A ladder of bounds on the lowest ¹A₁, ³A₁ and ³B₂ levels of two electrons on charges 1, 3/2, 1 and 1 (60° rhombus, R = 2 bohr)

Two electrons move in the continuum around fixed point charges: X(1), X(2), X(3) and X(4) go round a rhombus of side R, whose angle at X(1) is 60°, where R = 2. In atomic units Ĥ = h₁ + h₂ + 1/r₁₂, with h = −∇²/2 − 1/r_X(1) − (3/2)/r_X(2) − 1/r_X(3) − 1/r_X(4). Energies omit the Coulomb energy among the centres, 2·1/2 + 3·(3/2)/2 + 1/3.464 ≈ 3.539. The point group is C2v, with X(1) at (0, 1.73, −0.11), X(2) at (0, 0, 0.89), X(3) at (0, −1.73, −0.11) and X(4) at (0, 0, −1.11). In each of the sectors ¹A₁ (totally symmetric), ³A₁ and ³B₂ (transforming like y), the levels are E₀ ≤ E₁ ≤ …, with each multiplet counted once. Enclose E₀.

Bounds are rounded outwards (lower ones and ρ down, upper ones up). Percentage gaps come from the printed numbers.

The simplest bound unites the centres. With the hydrogen-like g_A = −∇²/2 − 4.5/r_A, h = (2/9)g_X(1) + (1/3)g_X(2) + (2/9)g_X(3) + (2/9)g_X(4), so dropping the repulsion and filling each g's shells gives at least −20.25 for singlets (1s²) and −12.65625 for triplets (1s 2s). The states of h below −0.514 are counted by the eigenvalues above 1 of its Birman–Schwinger kernel. Expanding that in 1540 Sturmians, with a bound on the rest, shows that eigenvalue number 29 is at most 0.967, so there are only 28: 12×a₁ + 7×b₂ + 6×b₁ + 3×a₂. Gaussian orbitals |i⟩ approximate those, and 2×b₁ + 4×a₁ + 2×b₂ + a₂ more allow for correlation. Bounds on their residuals prove h ≥ Σ eᵢ|i⟩⟨i| − 0.514(1 − P), where P projects on all 37. These are the main ones used below, with their radius about the centre of charge, their mean inverse distance from each kind of centre (which shows where they sit) and their e:

orbital | √⟨r²⟩ | ⟨1/r_X(1)⟩ | ⟨1/r_X(2)⟩ | ⟨1/r_X(4)⟩ | e
1a₁ | 1.28 | 0.56 | 1.31 | 0.66 | −2.7355
2a₁ | 1.66 | 0.52 | 0.87 | 0.98 | −1.9969
1b₂ | 1.94 | 0.78 | 0.55 | 0.52 | −1.9304
3a₁ | 2.27 | 0.70 | 0.52 | 0.63 | −1.4865
4a₁ | 2.9 | 0.38 | 0.49 | 0.43 | −1.1570
2b₂ | 2.7 | 0.43 | 0.46 | 0.43 | −1.0837
5a₁ | 3.0 | 0.36 | 0.45 | 0.41 | −0.9773
3b₂ | 3.9 | 0.36 | 0.33 | 0.31 | −0.8999

¹A₁ has 16·17/2 (a₁⊗a₁) + 9·10/2 (b₂⊗b₂) + 8·9/2 (b₁⊗b₁) + 4·5/2 (a₂⊗a₂) = 227 configurations. ³A₁ has 16·15/2 (a₁⊗a₁) + 9·8/2 (b₂⊗b₂) + 8·7/2 (b₁⊗b₁) + 4·3/2 (a₂⊗a₂) = 190 configurations. ³B₂ has 16·9 (a₁⊗b₂) + 8·4 (b₁⊗a₂) = 176 configurations. Without repulsion a configuration has its bare energy, the sum of its e. A state with an electron outside P is only known to lie above −2.7355 − 0.514 = −3.2495, a ceiling on every bound from these orbitals. Bazley's projection restores part of the repulsion: by Cauchy–Schwarz, 1/r₁₂ is at least the operator that is (Q r₁₂ Q)⁻¹ on a set Q of configurations and 0 elsewhere, so that replacement lowers every level.

Alone in Q, a configuration is lifted by 1/⟨r₁₂⟩, which is less than its true ⟨1/r₁₂⟩, while the others stay at their bare energies. The lowest few are:

sector | configuration | bare | ⟨r₁₂⟩ | bare + 1/⟨r₁₂⟩ | ⟨1/r₁₂⟩
¹A₁ | (1a₁)² | −2.7355 − 2.7355 = −5.4710 | 1.566 | −4.83 | 0.852
¹A₁ | 1a₁ 2a₁ | −2.7355 − 1.9969 = −4.7324 | 1.696 | −4.14 | 0.822
¹A₁ | 1a₁ 3a₁ | −2.7355 − 1.4865 = −4.2220 | 2.403 | −3.81 | 0.555
¹A₁ | (2a₁)² | −1.9969 − 1.9969 = −3.9938 | 2.083 | −3.51 | 0.662
³A₁ | 1a₁ 2a₁ | −2.7355 − 1.9969 = −4.7324 | 2.279 | −4.29 | 0.498
³A₁ | 1a₁ 3a₁ | −2.7355 − 1.4865 = −4.2220 | 2.488 | −3.82 | 0.456
³A₁ | 1a₁ 4a₁ | −2.7355 − 1.1570 = −3.8925 | 2.905 | −3.55 | 0.407
³A₁ | 1a₁ 5a₁ | −2.7355 − 0.9773 = −3.7128 | 3.098 | −3.39 | 0.383
³B₂ | 1a₁ 1b₂ | −2.7355 − 1.9304 = −4.6659 | 2.412 | −4.25 | 0.473
³B₂ | 2a₁ 1b₂ | −1.9969 − 1.9304 = −3.9273 | 2.505 | −3.53 | 0.458
³B₂ | 1a₁ 2b₂ | −2.7355 − 1.0837 = −3.8192 | 2.831 | −3.47 | 0.415
³B₂ | 1a₁ 3b₂ | −2.7355 − 0.8999 = −3.6354 | 3.837 | −3.37 | 0.311

With Q made of all configurations of the lowest orbitals (35 s in all), each sector's first two levels are bounded as follows:

orbitals | size of Q in ¹A₁ | E₀ ≥ | E₁ ≥ | size of Q in ³A₁ | E₀ ≥ | E₁ ≥ | size of Q in ³B₂ | E₀ ≥ | E₁ ≥
1 | 1 | −4.8325 | −4.7324 | 0 | −4.7324 | −4.2220 | 0 | −4.6659 | −3.9273
2 | 3 | −4.8193 | −4.2220 | 1 | −4.2936 | −4.2220 | 0 | −4.6659 | −3.9273
3 | 4 | −4.8123 | −4.2220 | 1 | −4.2936 | −4.2220 | 2 | −4.2506 | −3.8192
4 | 7 | −4.8046 | −4.0959 | 3 | −4.2932 | −3.8925 | 3 | −4.2414 | −3.8192
6 | 12 | −4.7933 | −4.0951 | 6 | −4.2841 | −3.8182 | 4 | −4.2400 | −3.8192
9 | 20 | −4.7916 | −4.0836 | 11 | −4.2801 | −3.8181 | 11 | −4.2365 | −3.6354
13 | 34 | −4.7879 | −4.0731 | 21 | −4.2765 | −3.8153 | 21 | −4.2308 | −3.5116
28 | 133 | −4.7826 | −4.0651 | 105 | −4.2721 | −3.8066 | 102 | −4.2271 | −3.5075
32 | 175 | −4.7683 | −4.0606 | 143 | −4.2657 | −3.7958 | 133 | −4.2227 | −3.5055
37 | 227 | −4.7607 | −4.0350 | 190 | −4.2603 | −3.7946 | 176 | −4.2204 | −3.5000

For a normalized ψ of K symmetrized correlated Gaussians, λ = ⟨Ĥ⟩ is an upper bound and r = (Ĥ − λ)ψ is the residual. If λ < ρ ≤ E₁, then (Ĥ − E₀)(Ĥ − ρ) ≥ 0, which gives Temple's E₀ ≥ λ − ‖r‖²/(ρ − λ). Even with half its kinetic energy, h is certified to stay above −4.1. So with T the electrons' kinetic energy and any s > 0, Ĥ + c ≥ (T + s)/2 for c = 8.2 + s/2. Dividing the product by Ĥ + c discounts the residual's short wavelengths, and gives the weighted bound E₀ ≥ λ − μ(ρ + c)/(ρ − λ) for a certified μ ≥ 2⟨r|(T + s)⁻¹|r⟩. Both norms are rounded up far enough to cover the rounding of λ.

¹A₁ has ρ = −4.035, s = 2 and c = 9.2:

K | λ | ‖r‖² | μ | Temple's bound | weighted bound | seconds
4 | −4.679 | 1.84 | 0.107 | −7.54 | −5.538 | 0.3
8 | −4.713 | 1.19 | 0.0371 | −6.47 | −4.996 | 0.7
16 | −4.7286 | 0.703 | 0.0109 | −5.75 | −4.8098 | 1.5
32 | −4.7325 | 0.401 | 0.00243 | −5.308 | −4.7505 | 3.5
64 | −4.73345 | 0.177 | 0.000382 | −4.987 | −4.73628 | 9.1
128 | −4.733594 | 0.0768 | 4.17×10⁻⁵ | −4.844 | −4.733903 | 28
256 | −4.7336086 | 0.0272 | 5.45×10⁻⁶ | −4.7726 | −4.7336489 | 100

In the last row ρ − λ = 0.6986086, so the weighted bound subtracts 5.45×10⁻⁶·5.165/0.6986086 ≤ 0.0000403.

³A₁ has ρ = −3.795, s = 2 and c = 9.2:

K | λ | ‖r‖² | μ | Temple's bound | weighted bound | seconds
4 | −4.196 | 1.58 | 0.0769 | −8.14 | −5.233 | 0.3
8 | −4.230 | 1.43 | 0.0387 | −7.52 | −4.711 | 0.7
16 | −4.244 | 0.832 | 0.0129 | −6.10 | −4.400 | 1.8
32 | −4.2497 | 0.379 | 0.00271 | −5.084 | −4.2820 | 3.6
64 | −4.25077 | 0.220 | 0.000379 | −4.734 | −4.25527 | 9.5
128 | −4.250916 | 0.0911 | 5.38×10⁻⁵ | −4.451 | −4.251554 | 30
256 | −4.2509348 | 0.0347 | 7.82×10⁻⁶ | −4.3271 | −4.2510276 | 110

In the last row ρ − λ = 0.4559348, so the weighted bound subtracts 7.82×10⁻⁶·5.405/0.4559348 ≤ 0.0000928.

³B₂ has ρ = −3.5, s = 2 and c = 9.2:

K | λ | ‖r‖² | μ | Temple's bound | weighted bound | seconds
4 | −4.166 | 1.36 | 0.0746 | −6.21 | −4.805 | 0.3
8 | −4.197 | 0.969 | 0.0258 | −5.59 | −4.408 | 0.7
16 | −4.2063 | 0.512 | 0.00842 | −4.932 | −4.2743 | 1.6
32 | −4.2098 | 0.292 | 0.00149 | −4.622 | −4.2218 | 3.1
64 | −4.21042 | 0.127 | 0.000233 | −4.390 | −4.21229 | 8.9
128 | −4.210506 | 0.0632 | 3.21×10⁻⁵ | −4.2995 | −4.210764 | 29
256 | −4.2105178 | 0.0180 | 4.65×10⁻⁶ | −4.2359 | −4.2105552 | 100

In the last row ρ − λ = 0.7105178, so the weighted bound subtracts 4.65×10⁻⁶·5.7/0.7105178 ≤ 0.0000374.

Here are the lower bounds together. In brackets is each one's gap to the best upper bound, relative to the ionization energy (the ion's ground energy, from a separate trial function, less this level's upper bound: −2.734 + 4.733 = 1.999 for ¹A₁, −2.734 + 4.250 = 1.516 for ³A₁, −2.734 + 4.210 = 1.476 for ³B₂).

method | ¹A₁ | ³A₁ | ³B₂
united centres | −20.25 (776%) | −12.657 (554%) | −12.657 (572%)
bare | −5.4710 (37%) | −4.7324 (32%) | −4.6659 (31%)
Bazley, one configuration | −4.8325 (4.9%) | −4.2936 (2.8%) | −4.2513 (2.8%)
Bazley, 37 orbitals | −4.7607 (1.4%) | −4.2603 (0.62%) | −4.2204 (0.67%)
Temple | −4.7726 (2.0%) | −4.3271 (5.0%) | −4.2359 (1.7%)
weighted | −4.7336489 (0.0020%) | −4.2510276 (0.0061%) | −4.2105552 (0.0025%)
E₀ ∈ | [−4.7336489, −4.7336086] | [−4.2510276, −4.2509348] | [−4.2105552, −4.2105178]

³A₁ − ¹A₁ is in [0.4825810, 0.4827141], and the first row whose bound on ³A₁ proves that order is "bare". ³B₂ − ¹A₁ is in [0.5230534, 0.5231311], and the first row whose bound on ³B₂ proves that order is "bare". Adding at least 3.538 for the centres puts ¹A₁ above −1.196, at least 0.429 above separated centres with one 1s electron on a charge 3/2 and one 1s electron on a charge 1 (−9/8 − 1/2 = −1.625). Adding at least 3.538 for the centres puts ³A₁ above −0.714, at least 0.911 above separated centres with one 1s electron on a charge 3/2 and one 1s electron on a charge 1. The lowest triplet is ³A₁, as the same methods give ³B₂ ≥ −4.2105552, ³B₁ ≥ −3.7555 and ³A₂ ≥ −3.3903. The last trial functions have these means, which are not bounds (Σ runs over the electrons, and equivalent centres are averaged):

state | kinetic energy | r₁₂ | 1/r₁₂ | Σ1/r_X(1) | Σ1/r_X(2) | Σ1/r_X(4)
¹A₁ | 1.637 | 1.96 | 0.640 | 1.157 | 2.192 | 1.409
³A₁ | 2.163 | 2.45 | 0.460 | 1.061 | 2.104 | 1.596
³B₂ | 1.825 | 2.61 | 0.433 | 1.344 | 1.745 | 1.164